Chiral XY chain with a biquadratic coupling in the potential 0.3(1 − cos x) + 0.1(1 − cos 3x)

An infinite classical chain has planar spins at angles xᵢ, and H = Σ [W(xᵢ₊₁ − xᵢ) + V(xᵢ)], with W(d) = 1 − cos(d − a) + 0.2(1 − cos 2d) and V(x) = 0.3(1 − cos x) + 0.1(1 − cos 3x). Bound the least energy per site, E₀, over all configurations and mean twists, for a = 30°, 70°, 85°, 105°, 145° and 170°.

Bounds are rounded outwards (lower ones down, upper ones up). Gaps come from the printed bounds.

Give the link from x to y the energy W(y − x) + (V(x) + V(y))/2 + u(y) − u(x). For any bounded u the last two terms telescope, so the cheapest link bounds E₀ from below. The symmetry (x, y) → (−y, −x) allows an odd u, so take u = Σ bₘ sin mx, with m = 1 to n. A linear program chooses the bₘ, and interval arithmetic on a refined grid, with a bound on the curvature between its points, proves each minimum. By periodicity only |y − x − a| ≤ π matters.

For a = 30°, the trial state, from a search of periodic ones, has every x = 0°. It gives E₀ ≤ 0.13398. With u = 0 a cheapest link runs from about −7° to 7°, and changes sin x by 0.24, which a chain cannot do on average. Percentages are relative to the upper bound.

n | bₘ | lower bound | gap
0 | – | 0.0709 | 47%
1 | 0.5 | 0.13397 | 0.0075%

For a = 70°, the trial state takes x = 0°, 11.3°, 32.7°, 78.1°, 126.7°, 233.3°, 281.9°, 327.3°, 348.7° and repeats 360° further on, a mean step of 40°. It gives E₀ ≤ 0.62755, while states with mean steps of 51.4° and 60° lie 0.78% and 2.9% higher (such comparisons use unrounded energies, and omit rivals with periods over 7 sites, which can lie closer or slightly lower). With u = 0 a cheapest link runs from about −18° to 18°, and changes sin x by 0.62.

n | bₘ | lower bound | gap
0 | – | 0.365 | 42%
1 | 0.32 | 0.5301 | 16%
2 | 0.360, 0.061 | 0.5867 | 6.5%
3 | 0.3370, 0.0582, 0.0255 | 0.6008 | 4.3%
5 | not listed | 0.62423 | 0.53%
8 | not listed | 0.62706 | 0.078%

For a = 85°, the trial state takes x = 21.3°, 115.5°, 244.5°, 338.7° and repeats 360° further on, a mean step of 90°. It gives E₀ ≤ 0.70133, while states with mean steps of 72° and 60° lie 0.0075% and 2.4% higher. With u = 0 a cheapest link runs from about −24° to 24°, and changes sin x by 0.81. A step is skipped if the linear program's unrounded optimum gains under 0.1% on the step before.

n | bₘ | lower bound | gap
0 | – | 0.517 | 26%
1 | 0.168 | 0.6397 | 8.8%
2 | 0.1758, 0.0374 | 0.6904 | 1.6%
3 | – | gains under 0.1% | –
5 | not listed | 0.69761 | 0.53%
8 | not listed | 0.69974 | 0.23%

For a = 105°, the trial state takes x = 114.3°, 245.7°, 360° and repeats 360° further on, a mean step of 120°. It gives E₀ ≤ 0.62531, while states with mean steps of 102.9° and 90° lie 8.7% and 15% higher. With u = 0 a cheapest link runs from about −113° to 8°, and changes sin x by 1.1.

n | bₘ | lower bound | gap
0 | – | 0.5503 | 12%
1 | 0.0728 | 0.62183 | 0.56%
2 | – | gains under 0.1% | –
3 | 0.075, −0.006, 0.024 | 0.62513 | 0.029%

For a = 145°, the trial state takes x = 0°, 154.9°, 324.7°, 477.9°, 639.7°, 800.3°, 962.1°, 1115.3°, 1285.1° and repeats 1440° further on, a mean step of 160°. It gives E₀ ≤ 0.47201, while states with mean steps of 154.3° and 144° lie 1.1% and 10% higher. With u = 0 a cheapest link runs from about −131° to 22°, and changes sin x by 1.1.

n | bₘ | lower bound | gap
0 | – | 0.3892 | 18%
1 | 0.03 | 0.4212 | 11%
2 | – | gains under 0.1% | –
3 | 0.0272, −0.0194, 0.0281 | 0.46367 | 1.8%
5 | not listed | 0.46752 | 0.95%
8 | not listed | 0.47174 | 0.057%

For a = 170°, the trial state has 37 relaxed values of x (not listed) and repeats 6480° further on, a mean step of 175.1°. It gives E₀ ≤ 0.39934, while states with mean steps of 180° and 154.3° lie 0.25% and 26% higher. With u = 0 a cheapest link runs from about −138° to 29°, and changes sin x by 1.2.

n | bₘ | lower bound | gap
0 | – | 0.3698 | 7.4%
1 | 0.012 | 0.3828 | 4.1%
2 | 0.0093, −0.0211 | 0.3836 | 3.9%
3 | 0.0088, −0.0302, 0.0054 | 0.39298 | 1.6%
5 | not listed | 0.39593 | 0.85%
8 | not listed | 0.39835 | 0.25%

The lower bounds took 8 s.